Diamagnetism and the Landau bound combined

(a) A particle in the plane has H = Π² + V, where Π = p − A and ħ = 2m = 1. The field curl A is B = 6r + 1, and V = 3r⁴ − 4r². Enclose its lowest energy E₀ over all angular momenta.
(b) As in (a), with B = 6r + 6.

Bounds are rounded outwards (lower ones down, upper ones up). Gaps and percentages come from the rounded numbers as printed.

(a) As [Π₁, Π₂] = iB, Π² − B is a square. By the diamagnetic inequality also Π² ≥ div W − W² for any radial field W, with div W = W′ + W/r. Mixing them in shares θ and 1 − θ gives H ≥ U = V + θB + (1 − θ)(div W − W²).

θ = 1 has U = 3r⁴ − 4r² + 6r + 1, and
  U − 1 = 3r⁴ − 4r² + 6r = r(r − 1)²(3r + 6) + 5r² ≥ 0
so E₀ ≥ 1.

θ = 0 with W = 7r²/6 + 1/6 has
  U = 3r⁴ − 4r² + (−49r⁴/36 − 7r²/18 + 7r/2 − 1/36 + 1/(6r)) = 59r⁴/36 − 79r²/18 + 7r/2 − 1/36 + 1/(6r)
  r(U − 2/3) = 59r⁵/36 − 79r³/18 + 7r²/2 − 25r/36 + 1/6 = (625/864)(r − 12/25)² + r²(r − 1)²(59r/36 + 137/207) + (361/138)r²(r − 205/228)² ≥ 0
so E₀ ≥ 2/3 > 0.66.

θ = 3/4 with W = 5r/2 + 1/4 has
  U = 3r⁴ − 4r² + (3/4)(6r + 1) + (1/4)(−25r²/4 − 5r/4 + 79/16 + 1/(4r)) = 3r⁴ − 89r²/16 + 67r/16 + 127/64 + 1/(16r)
  r(U − 23/8) = 3r⁵ − 89r³/16 + 67r²/16 − 57r/64 + 1/16 = (r − 1/6)²[(r − 2/3)²(3r + 5) + r/48 + 1/36] + 5r²/36 + r/144 ≥ 0
so E₀ ≥ 23/8 > 2.87.

Upper bound. Take A azimuthal, of size 2r² + r/2. Radial states see the potential 7r⁴ + 2r³ − 15r²/4. The state ψ = e^(−a²r²/2) has ⟨rⁿ⁺²⟩/⟨rⁿ⟩ = (n + 2)/(2a²) and ⟨r⟩ = √π/(2a), and kinetic energy a². So ⟨H⟩ = a² + 14/a⁴ + 3√π/(2a³) − 15/(4a²), which has a minimum near a = 1.70, and a = 5/3 gives E₀ ≤ 25/9 + 1134/625 + 81√π/250 − 27/20 < 3.82.

So 2.87 ≤ E₀ ≤ 3.82, a gap of 21% of ⟨Π²⟩ (4.44). Numerically (uncertified) E₀ ≈ 3.701. On the same scale the lower bounds 1.00, 0.66 and 2.87 miss it by 61%, 68% and 19%, and the upper by 2.7%.

(b) θ = 1 has U = 3r⁴ − 4r² + 6r + 6, and
  U − 6 = 3r⁴ − 4r² + 6r = r(r − 1)²(3r + 6) + 5r² ≥ 0
so E₀ ≥ 6.

θ = 0 with W = r² + 1/3 has
  U = 3r⁴ − 4r² + (−r⁴ − 2r²/3 + 3r − 1/9 + 1/(3r)) = 2r⁴ − 14r²/3 + 3r − 1/9 + 1/(3r)
  r(U − 1/9) = 2r⁵ − 14r³/3 + 3r² − 2r/9 + 1/3 = (r − 1)²(2r³ + 32r²/9 + 4r/9 + 1/3) + 4r⁴/9 ≥ 0
so E₀ ≥ 1/9 > 0.11.

θ = 9/10 with W = 4r + 1 has
  U = 3r⁴ − 4r² + (9/10)(6r + 6) + (1/10)(−16r² − 8r + 7 + 1/r) = 3r⁴ − 28r²/5 + 23r/5 + 61/10 + 1/(10r)
  r(U − 73/10) = 3r⁵ − 28r³/5 + 23r²/5 − 6r/5 + 1/10 = (r − 1/5)²[(r − 2/3)²(3r + 26/5) + 9r/25 + 101/2250] + (1/10)(r − 6/25)² ≥ 0
so E₀ ≥ 73/10 = 7.3.

Upper bound. Take A azimuthal, of size 2r² + 3r. Radial states see the potential 7r⁴ + 12r³ + 5r². The state ψ = e^(−a²r²/2) has ⟨rⁿ⁺²⟩/⟨rⁿ⟩ = (n + 2)/(2a²) and ⟨r⟩ = √π/(2a), and kinetic energy a². So ⟨H⟩ = a² + 14/a⁴ + 9√π/a³ + 5/a², which has a minimum near a = 2.17, and a = 11/5 gives E₀ ≤ 121/25 + 8750/14641 + 1125√π/1331 + 125/121 < 7.97.

So 7.30 ≤ E₀ ≤ 7.97, a gap of 7.9% of ⟨Π²⟩ (8.53). Numerically (uncertified) E₀ ≈ 7.930. On the same scale the lower bounds 6.00, 0.11 and 7.30 miss it by 23%, 92% and 7.4%, and the upper by 0.47%.